Which orbitals need the T2′ condition

Example 1: NiS⁻ (doublet), in 6-31G

NiS⁻. Its nuclei are fixed at these points, in Å:
Ni 0 0 −0.727
S 0 0 1.273
We keep 17 electrons in 26 localized ROHF/6-31G orbitals of the doublet, and freeze 28 core electrons. Filled in Hartree–Fock: 1 = dyz(Ni), 2 = dxz(Ni), 3 = dxy(Ni), 4 = dx²−y²(Ni), 5 = σ(Ni–S), 6 = s(S), 7 = px(S), 8 = py(S). Half filled: 9 = σ*(Ni–S). Empty: 10 = dz²(Ni). Outer (empty, and beyond the valence shells): 11–22 = s, px, py, pz, px′, py′, pz′, dxy, dyz, dz², dxz, dx²−y² on Ni; 23–26 = s, px, py, pz on S.

H is the Hamiltonian in these orbitals, defined by its integrals rounded to doubles, and E₀ is its lowest doublet energy, in this finite basis and not the continuum. Energies are in millihartree, measured from the Hartree–Fock energy, rounded to −1904.00746 hartree. Hartree–Fock means the solution that our iterations reach, which need not be the lowest. Bounds are proved, rounding errors included, and other numbers are only computed. The bounds are rounded outwards, and the windows between them come from the printed numbers, as do percentages. A solve can stop short of its optimum, usually by under 0.1 millihartree, so two solves of the same program can differ slightly.

A lower bound L comes from a semidefinite program that writes H − L as a sum of squares, plus terms that vanish at this electron number and spin. The P, Q and G conditions supply the squares O†O in which O is a sum of terms a_p a_q (P), of terms a†_p a†_q (Q), or of terms a†_p a_q and a constant (G). The T2′ condition supplies (C + u)†(C + u) + (C + v)(C + v)†, whose three-body parts cancel. Here C is a sum of cubic terms a†_p a_q a_r, and u and v are sums of single annihilators. We take the state with S_z = S, and use the terms of T2′ that change S_z by ½. The dual program minimizes the energy over one- and two-electron density matrices that give the vanishing terms a zero mean and no allowed square a negative one. No real state need have these relaxed density matrices. A square's mean is a quadratic form in its coefficients, so each condition says that this form's matrix has no negative eigenvalue. To write it, we normal-order the terms with respect to Hartree–Fock, and count distinct products of spin-orbital operators as orthonormal.

An upper bound comes from a trial state, for which we try two or more choices of orbitals and starting point, suggested by a rough solve with T2′, and keep the most promising. Apart from the bound, we compute the state's second-order perturbation correction, from a random sample of its terms if there are too many to sum.

A selected-CI trial state of about 1 million determinants in localized orbitals gives E₀ ≤ −330.3, and second-order perturbation theory would lower its energy by 3.6. P, Q and G give E₀ ≥ −440.0, so the window between the bounds is 109.7 wide.

The whole T2′ matrix has rows for 26³ = 17576 index triples pqr. It gives E₀ ≥ −347.4, a window of 17.1. To see which orbitals it needs, we now allow only the triples with at least two indices in a set A, and let u and v range over all orbitals. Each round tries adding each group of orbitals to A, and also loosening the rule so that a triple needs one index fewer in A, and keeps the change that gains most per new triple. We stop once we have 94% of the whole matrix's gain or 70% of its triples, or when only one group is left. A group's change in occupation is the sum of |occupation − Hartree–Fock occupation| over its orbitals.
group | orbitals | change in occupation in the trial state | in the relaxed density matrices of P, Q and G
filled(Ni) | 1–4 | 1.063 | 1.455
σ(Ni–S) | 5, 9 | 0.212 | 0.276
filled(S) | 6–8 | 0.131 | 0.415
dz²(Ni) | 10 | 0.877 | 1.301
outer s(Ni) | 11 | 0.014 | 0.027
outer p(Ni) | 12–17 | 0.162 | 0.299
outer d(Ni) | 18–22 | 0.044 | 0.061
outer s(S) | 23 | 0.014 | 0.027
outer p(S) | 24–26 | 0.041 | 0.066

Before trying a change, we find the lowest and the fifth-lowest eigenvalue of the enlarged T2′ matrix at the present relaxed density matrices, in thousandths. A negative eigenvalue is a violation, and any above −0.05 is shown as 0.

We start with filled(Ni), where the trial state changes the occupations most. That allows 4³ + 3·4²·22 = 1120 triples and gives E₀ ≥ −437.8, a window of 107.5.

Round 1, with A = {1–4}.
change | new triples | lowest eigenvalue | fifth
σ(Ni–S) | 1256 | −24.4 | −15.7
filled(S) | 2016 | −17.1 | −15.3
dz²(Ni) | 580 | −18.4 | −9.5
outer s(Ni) | 580 | −2.2 | −0.9
outer p(Ni) | 4680 | −19.3 | −16.9
outer d(Ni) | 3740 | −8.4 | −4.1
outer s(S) | 580 | −1.2 | −0.8
outer p(S) | 2016 | −4.3 | −2.5
looser rule | 5808 | −23.8 | −19.6
Gains (here and below, from the unrounded bounds), largest first: looser rule 25.7, dz²(Ni) 13.8, outer p(Ni) 10.0, σ(Ni–S) 9.4, outer d(Ni) 9.0, filled(S) 5.6, outer p(S) 1.4, outer s(Ni) 1.1, outer s(S) 0.81.
We add dz²(Ni), which allows 5³ + 3·5²·21 = 1700 triples and gives E₀ ≥ −423.9, a window of 93.6.

Round 2, with A = {1–4, 10}.
change | new triples | lowest eigenvalue | fifth
σ(Ni–S) | 1436 | −27.1 | −22.5
filled(S) | 2268 | −25.3 | −21.5
outer s(Ni) | 676 | −3.3 | −2.8
outer p(Ni) | 5076 | −29.3 | −22.6
outer d(Ni) | 4100 | −8.2 | −5.4
outer s(S) | 676 | −2.1 | −1.6
outer p(S) | 2268 | −6.2 | −5.2
looser rule | 6615 | −39.2 | −34.0
Gains, largest first: looser rule 27.9, σ(Ni–S) 18.2, outer p(Ni) 15.4, filled(S) 12.2, outer d(Ni) 10.0, outer p(S) 2.7, outer s(Ni) 1.7, outer s(S) 0.60.
We add σ(Ni–S), which allows 7³ + 3·7²·19 = 3136 triples and gives E₀ ≥ −405.7, a window of 75.4.

Round 3, with A = {1–5, 9, 10}.
change | new triples | lowest eigenvalue | fifth
filled(S) | 2664 | −36.6 | −26.7
outer s(Ni) | 832 | −3.8 | −3.2
outer p(Ni) | 5652 | −34.2 | −22.1
outer d(Ni) | 4640 | −6.7 | −6.2
outer s(S) | 832 | −3.3 | −2.4
outer p(S) | 2664 | −9.1 | −7.1
looser rule | 7581 | −44.4 | −28.6
Gains, largest first: looser rule 34.0, filled(S) 32.4, outer p(Ni) 20.2, outer d(Ni) 10.2, outer p(S) 6.6, outer s(Ni) 2.1, outer s(S) 1.7.
We add filled(S), which allows 10³ + 3·10²·16 = 5800 triples and gives E₀ ≥ −373.3, a window of 43.0.

Round 4, with A = {1–10}.
change | new triples | lowest eigenvalue | fifth
outer s(Ni) | 976 | −2.9 | −1.8
outer p(Ni) | 5976 | −21.8 | −9.7
outer d(Ni) | 5000 | −5.3 | −4.6
outer s(S) | 976 | −4.1 | −2.4
outer p(S) | 2988 | −7.5 | −5.1
looser rule | 7680 | −22.5 | −12.2
Gains, largest first: looser rule 23.2, outer p(Ni) 15.1, outer d(Ni) 9.5, outer p(S) 8.1, outer s(S) 3.3, outer s(Ni) 2.1.
We add outer s(S), which allows 11³ + 3·11²·15 = 6776 triples and gives E₀ ≥ −370.1, a window of 39.8.

Round 5, with A = {1–10, 23}.
change | new triples | lowest eigenvalue | fifth
outer s(Ni) | 1000 | −2.5 | −1.7
outer p(Ni) | 5940 | −20.0 | −9.0
outer d(Ni) | 5000 | −5.0 | −4.1
outer p(S) | 3024 | −5.3 | −4.3
looser rule | 7425 | −20.7 | −10.1
Gains, largest first: looser rule 20.3, outer p(Ni) 14.7, outer d(Ni) 9.2, outer p(S) 6.7, outer s(Ni) 2.1.
We loosen the rule to at least one index in A, which allows 26³ − 15³ = 14201 triples and gives E₀ ≥ −349.8, a window of 19.5.

So 81% of the triples gain 90.2 of the possible 92.6, or 97%.

Example 2: VNH₃ (quartet), in 6-31G

The definitions and methods carry over from above, with every symbol now referring to this example.

VNH₃. Its nuclei are fixed at these points, in Å:
V 0 −0.68 0
N 0 1.45 0
H3 0.473 1.832 0.819
H4 0.473 1.832 −0.819
H5 −0.946 1.832 0
We keep 13 electrons in 32 localized ROHF/6-31G orbitals of the quartet, and freeze 20 core electrons. Filled in Hartree–Fock: 1 = s(V), 2 = sp(N), 3 = σ(N–H3), 4 = σ(N–H4), 5 = σ(N–H5). Half filled: 6 = d(V), 7 = dxy(V), 8 = dyz(V). Empty: 9 = dxz(V), 10 = d′(V), 11 = σ*(N–H3), 12 = σ*(N–H4), 13 = σ*(N–H5). Outer (empty, and beyond the valence shells): 14–25 = s, px, py, pz, px′, py′, pz′, dxy, dyz, dz², dxz, dx²−y² on V; 26–29 = s, px, py, pz on N; 30 = s on H3; 31 = s on H4; 32 = s on H5.

H is the Hamiltonian in these orbitals, defined by its integrals rounded to doubles, and E₀ is its lowest quartet energy, in this finite basis and not the continuum. Energies are in millihartree, measured from the Hartree–Fock energy, rounded to −998.96552 hartree.

A selected-CI trial state of about 500,000 determinants in natural orbitals gives E₀ ≤ −184.5, and second-order perturbation theory would lower its energy by 2.6. P, Q and G give E₀ ≥ −247.0, so the window between the bounds is 62.5 wide.

The whole T2′ matrix has rows for 32³ = 32768 index triples pqr. It gives E₀ ≥ −190.4, a window of 5.9. To see which orbitals it needs, we now allow only the triples with at least two indices in a set A, and let u and v range over all orbitals. Each round tries adding each group of orbitals to A, and keeps the change that gains most. Where two tries are the same up to symmetry, we may solve just one.
group | orbitals | change in occupation in the trial state | in the relaxed density matrices of P, Q and G
s(V) | 1 | 0.183 | 0.321
sp(N) | 2 | 0.032 | 0.061
N–H bonds | 3–5, 11–13 | 0.156 | 0.235
half-filled(V) | 6–8 | 0.020 | 0.752
empty(V) | 9, 10 | 0.029 | 0.779
outer s(V) | 14 | 0.013 | 0.019
outer p(V) | 15–20 | 0.156 | 0.228
outer d(V) | 21–25 | 0.013 | 0.022
outer s(N) | 26 | 0.003 | 0.006
outer p(N) | 27–29 | 0.021 | 0.037
outer(H3) | 30 | 0.003 | 0.007
outer(H4) | 31 | 0.003 | 0.007
outer(H5) | 32 | 0.003 | 0.007

We start with s(V), where the trial state changes the occupations most. That allows 1³ + 3·1²·31 = 94 triples and gives E₀ ≥ −247.0, a window of 62.5.

Round 1, with A = {1}.
change | new triples | lowest eigenvalue | fifth
sp(N) | 274 | −1.1 | 0
N–H bonds | 3924 | −16.5 | −12.3
half-filled(V) | 1314 | −17.1 | −1.6
empty(V) | 716 | −1.8 | 0
outer s(V) | 274 | 0 | 0
outer p(V) | 3924 | −11.4 | −5.9
outer d(V) | 2930 | −0.9 | −0.6
outer s(N) | 274 | 0 | 0
outer p(N) | 1314 | 0 | 0
outer(H3) | 274 | 0 | 0
outer(H4) | 274 | 0 | 0
outer(H5) | 274 | 0 | 0
Gains (here and below, from the unrounded bounds), largest first: N–H bonds 16.2, half-filled(V) 0.58, outer p(V) 0.25, outer d(V) 0.12, sp(N) 0.00, empty(V) 0.00, outer s(V) 0.00, outer s(N) 0.00, outer p(N) 0.00, outer(H3) 0.00, outer(H4) 0.00, outer(H5) 0.00.
We add N–H bonds, which allows 7³ + 3·7²·25 = 4018 triples and gives E₀ ≥ −230.8, a window of 46.3.

Round 2, with A = {1, 3–5, 11–13}.
change | new triples | lowest eigenvalue | fifth
sp(N) | 1102 | −5.5 | −3.9
half-filled(V) | 3582 | −20.5 | −6.4
empty(V) | 2300 | −7.7 | −4.4
outer s(V) | 1102 | −1.5 | −0.8
outer p(V) | 7812 | −12.9 | −8.1
outer d(V) | 6350 | −2.3 | −1.5
outer s(N) | 1102 | −1.4 | −0.7
outer p(N) | 3582 | −4.0 | −2.9
outer(H3) | 1102 | −1.3 | −0.9
outer(H4) | 1102 | −1.3 | −0.9
outer(H5) | 1102 | −1.3 | −0.9
Gains, largest first: sp(N) 9.7, outer p(N) 8.0, outer p(V) 6.4, half-filled(V) 3.9, empty(V) 2.5, outer d(V) 2.3, outer s(N) 1.9, outer(H3) 1.3, outer(H4) 1.3, outer(H5) 1.3, outer s(V) 0.99.
We add sp(N), which allows 8³ + 3·8²·24 = 5120 triples and gives E₀ ≥ −221.0, a window of 36.5.

Round 3, with A = {1–5, 11–13}.
change | new triples | lowest eigenvalue | fifth
half-filled(V) | 3834 | −23.7 | −6.5
empty(V) | 2480 | −9.4 | −4.0
outer s(V) | 1198 | −1.6 | −0.7
outer p(V) | 8208 | −12.5 | −7.6
outer d(V) | 6710 | −2.6 | −1.6
outer s(N) | 1198 | −1.0 | −0.7
outer p(N) | 3834 | −3.2 | −2.2
outer(H3) | 1198 | −1.2 | −0.5
outer(H4) | 1198 | −1.2 | −0.5
outer(H5) | 1198 | −1.2 | −0.6
Gains, largest first: outer p(V) 6.7, half-filled(V) 5.9, outer p(N) 5.3, empty(V) 3.0, outer d(V) 2.7, outer s(N) 1.6, outer(H3) 1.2, outer(H4) 1.2, outer(H5) 1.2, outer s(V) 0.93.
We add outer p(V), which allows 14³ + 3·14²·18 = 13328 triples and gives E₀ ≥ −214.3, a window of 29.8.

Round 4, with A = {1–5, 11–13, 15–20}.
change | new triples | lowest eigenvalue | fifth
half-filled(V) | 4590 | −30.1 | −13.5
empty(V) | 3056 | −12.6 | −6.8
outer s(V) | 1522 | −1.7 | −1.0
outer d(V) | 7610 | −2.6 | −1.6
outer s(N) | 1522 | −0.9 | −0.5
outer p(N) | 4590 | −2.5 | −1.6
outer(H3) | 1522 | −1.0 | −0.4
outer(H4) | 1522 | −1.0 | −0.4
outer(H5) | 1522 | −1.0 | −0.4
Gains, largest first: half-filled(V) 7.4, outer p(N) 4.6, empty(V) 4.0, outer d(V) 3.5, outer s(N) 1.4, outer s(V) 1.2, outer(H3) 1.0, outer(H4) 1.0, outer(H5) 1.0.
We add half-filled(V), which allows 17³ + 3·17²·15 = 17918 triples and gives E₀ ≥ −206.9, a window of 22.4.

Round 5, with A = {1–8, 11–13, 15–20}.
change | new triples | lowest eigenvalue | fifth
empty(V) | 3020 | −13.2 | −7.7
outer s(V) | 1522 | −1.4 | −0.7
outer d(V) | 7250 | −5.0 | −2.4
outer s(N) | 1522 | −0.8 | −0.5
outer p(N) | 4482 | −2.2 | −1.3
outer(H3) | 1522 | −0.9 | −0.4
outer(H4) | 1522 | −0.9 | −0.4
outer(H5) | 1522 | −0.9 | −0.3
Gains, largest first: empty(V) 9.8, outer d(V) 6.1, outer p(N) 4.1, outer s(N) 1.4, outer s(V) 1.2, outer(H3) 1.0, outer(H4) 1.0, outer(H5) 1.0.
We add empty(V), which allows 19³ + 3·19²·13 = 20938 triples and gives E₀ ≥ −197.1, a window of 12.6.

Round 6, with A = {1–13, 15–20}.
change | new triples | lowest eigenvalue | fifth
outer s(V) | 1462 | −0.6 | −0.3
outer d(V) | 6710 | −0.9 | −0.6
outer s(N) | 1462 | −0.7 | −0.4
outer p(N) | 4230 | −1.6 | −1.0
outer(H3) | 1462 | −0.8 | −0.2
outer(H4) | 1462 | −0.8 | −0.2
outer(H5) | 1462 | −0.8 | −0.2
Gains, largest first: outer p(N) 3.3, outer d(V) 1.9, outer s(N) 1.3, outer s(V) 0.96, outer(H3) 0.92, outer(H4) 0.92, outer(H5) 0.92.
We add outer p(N), which allows 22³ + 3·22²·10 = 25168 triples and gives E₀ ≥ −193.8, a window of 9.3.

So 77% of the triples gain 53.2 of the possible 56.6, or 94%.

Example 3: BCl at 1.39 Å (triplet), in 6-31G

The definitions and methods carry over from above, with every symbol now referring to this example.

BCl, with its nuclei 1.39 Å apart along z. We keep 10 electrons in 16 localized ROHF/6-31G orbitals of the triplet, and freeze 12 core electrons. Filled in Hartree–Fock: 1 = σ(B–Cl), 2 = πy(B–Cl), 3 = sp(Cl), 4 = px(Cl). Half filled: 5 = sp(B), 6 = px(B). Empty: 7 = σ*(B–Cl), 8 = πy*(B–Cl). Outer (empty, and beyond the valence shells): 9–12 = s, px, py, pz on B; 13–16 = s, px, py, pz on Cl.

H is the Hamiltonian in these orbitals, defined by its integrals rounded to doubles, and E₀ is its lowest triplet energy, in this finite basis and not the continuum. Energies are in millihartree, measured from the Hartree–Fock energy, rounded to −483.89473 hartree.

A selected-CI trial state of about 200,000 determinants in natural orbitals gives E₀ ≤ −74.1, and second-order perturbation theory would lower its energy by less than 0.01. P, Q and G give E₀ ≥ −98.4, so the window between the bounds is 24.3 wide.

The whole T2′ matrix has rows for 16³ = 4096 index triples pqr. It gives E₀ ≥ −75.0, a window of 0.9. To see which orbitals it needs, we now allow only the triples with at least two indices in a set A, and let u and v range over all orbitals. Each round tries adding each group of orbitals to A, and keeps the change that gains most.
group | orbitals | change in occupation in the trial state | in the relaxed density matrices of P, Q and G
σ(B–Cl) | 1, 7 | 0.025 | 0.033
πy(B–Cl) | 2, 8 | 0.063 | 0.546
sp(Cl) | 3 | 0.014 | 0.020
px(Cl) | 4 | 0.016 | 0.043
sp(B) | 5 | 0.004 | 0.003
px(B) | 6 | 0.000 | 0.481
outer s(B) | 9 | 0.004 | 0.005
outer p(B) | 10–12 | 0.011 | 0.017
outer s(Cl) | 13 | 0.006 | 0.009
outer p(Cl) | 14–16 | 0.020 | 0.039

Round 1, with A empty.
change | new triples | lowest eigenvalue | fifth
σ(B–Cl) | 176 | −1.0 | −0.4
πy(B–Cl) | 176 | −2.8 | −1.8
sp(Cl) | 46 | 0 | 0
px(Cl) | 46 | 0 | 0
sp(B) | 46 | 0 | 0
px(B) | 46 | 0 | 0
outer s(B) | 46 | 0 | 0
outer p(B) | 378 | 0 | 0
outer s(Cl) | 46 | 0 | 0
outer p(Cl) | 378 | −0.6 | 0
Gains (here and below, from the unrounded bounds), largest first: πy(B–Cl) 0.22, σ(B–Cl) 0.07, sp(Cl) 0.01, outer p(B) 0.01, outer p(Cl) 0.01, px(Cl) 0.00, sp(B) 0.00, px(B) 0.00, outer s(B) 0.00, outer s(Cl) 0.00.
We add πy(B–Cl), which allows 2³ + 3·2²·14 = 176 triples and gives E₀ ≥ −98.2, a window of 24.1.

Round 2, with A = {2, 8}.
change | new triples | lowest eigenvalue | fifth
σ(B–Cl) | 464 | −2.3 | −2.1
sp(Cl) | 202 | −1.8 | −0.8
px(Cl) | 202 | −2.7 | −1.6
sp(B) | 202 | −1.0 | −0.6
px(B) | 202 | −6.3 | −1.8
outer s(B) | 202 | −0.7 | −0.3
outer p(B) | 774 | −1.8 | −1.1
outer s(Cl) | 202 | −1.1 | −0.7
outer p(Cl) | 774 | −3.5 | −3.0
Gains, largest first: outer p(Cl) 2.8, σ(B–Cl) 1.3, outer p(B) 0.57, px(B) 0.45, px(Cl) 0.39, sp(Cl) 0.36, outer s(Cl) 0.18, sp(B) 0.13, outer s(B) 0.07.
We add outer p(Cl), which allows 5³ + 3·5²·11 = 950 triples and gives E₀ ≥ −95.4, a window of 21.3.

Round 3, with A = {2, 8, 14–16}.
change | new triples | lowest eigenvalue | fifth
σ(B–Cl) | 716 | −3.5 | −2.6
sp(Cl) | 346 | −2.0 | −1.6
px(Cl) | 346 | −3.7 | −2.1
sp(B) | 346 | −1.9 | −0.9
px(B) | 346 | −4.4 | −2.4
outer s(B) | 346 | −0.9 | −0.4
outer p(B) | 1098 | −2.0 | −1.6
outer s(Cl) | 346 | −1.4 | −1.0
Gains, largest first: σ(B–Cl) 4.4, px(Cl) 2.4, outer p(B) 2.1, sp(Cl) 2.0, px(B) 1.8, outer s(Cl) 1.3, sp(B) 0.83, outer s(B) 0.46.
We add σ(B–Cl), which allows 7³ + 3·7²·9 = 1666 triples and gives E₀ ≥ −91.0, a window of 16.9.

Round 4, with A = {1, 2, 7, 8, 14–16}.
change | new triples | lowest eigenvalue | fifth
sp(Cl) | 382 | −2.4 | −1.8
px(Cl) | 382 | −4.2 | −2.6
sp(B) | 382 | −3.2 | −2.2
px(B) | 382 | −5.7 | −2.9
outer s(B) | 382 | −0.9 | −0.7
outer p(B) | 1134 | −2.2 | −1.6
outer s(Cl) | 382 | −1.9 | −1.2
Gains, largest first: px(B) 4.2, px(Cl) 3.8, sp(Cl) 3.2, outer p(B) 3.1, sp(B) 2.3, outer s(Cl) 2.2, outer s(B) 1.1.
We add px(B), which allows 8³ + 3·8²·8 = 2048 triples and gives E₀ ≥ −86.8, a window of 12.7.

Round 5, with A = {1, 2, 6–8, 14–16}.
change | new triples | lowest eigenvalue | fifth
sp(Cl) | 382 | −3.1 | −1.7
px(Cl) | 382 | −5.6 | −1.9
sp(B) | 382 | −3.5 | −2.0
outer s(B) | 382 | −1.4 | −0.8
outer p(B) | 1098 | −2.5 | −1.7
outer s(Cl) | 382 | −1.8 | −1.2
Gains, largest first: sp(Cl) 4.0, outer p(B) 3.7, px(Cl) 3.4, sp(B) 3.2, outer s(Cl) 2.7, outer s(B) 1.6.
We add sp(Cl), which allows 9³ + 3·9²·7 = 2430 triples and gives E₀ ≥ −82.8, a window of 8.7.

Round 6, with A = {1–3, 6–8, 14–16}.
change | new triples | lowest eigenvalue | fifth
px(Cl) | 370 | −4.7 | −1.6
sp(B) | 370 | −3.4 | −1.8
outer s(B) | 370 | −1.1 | −0.7
outer p(B) | 1026 | −1.8 | −1.3
outer s(Cl) | 370 | −0.9 | −0.7
Gains, largest first: px(Cl) 3.6, outer p(B) 3.1, sp(B) 3.0, outer s(B) 1.4, outer s(Cl) 1.4.
We add px(Cl), which allows 10³ + 3·10²·6 = 2800 triples and gives E₀ ≥ −79.2, a window of 5.1.

Round 7, with A = {1–4, 6–8, 14–16}.
change | new triples | lowest eigenvalue | fifth
sp(B) | 346 | −1.5 | −1.0
outer s(B) | 346 | −0.9 | −0.5
outer p(B) | 918 | −1.6 | −1.0
outer s(Cl) | 346 | −0.7 | −0.3
Gains, largest first: sp(B) 2.6, outer p(B) 2.3, outer s(B) 1.4, outer s(Cl) 0.97.
We add sp(B), which allows 11³ + 3·11²·5 = 3146 triples and gives E₀ ≥ −76.5, a window of 2.4.

So 77% of the triples gain 21.9 of the possible 23.4, or 94%.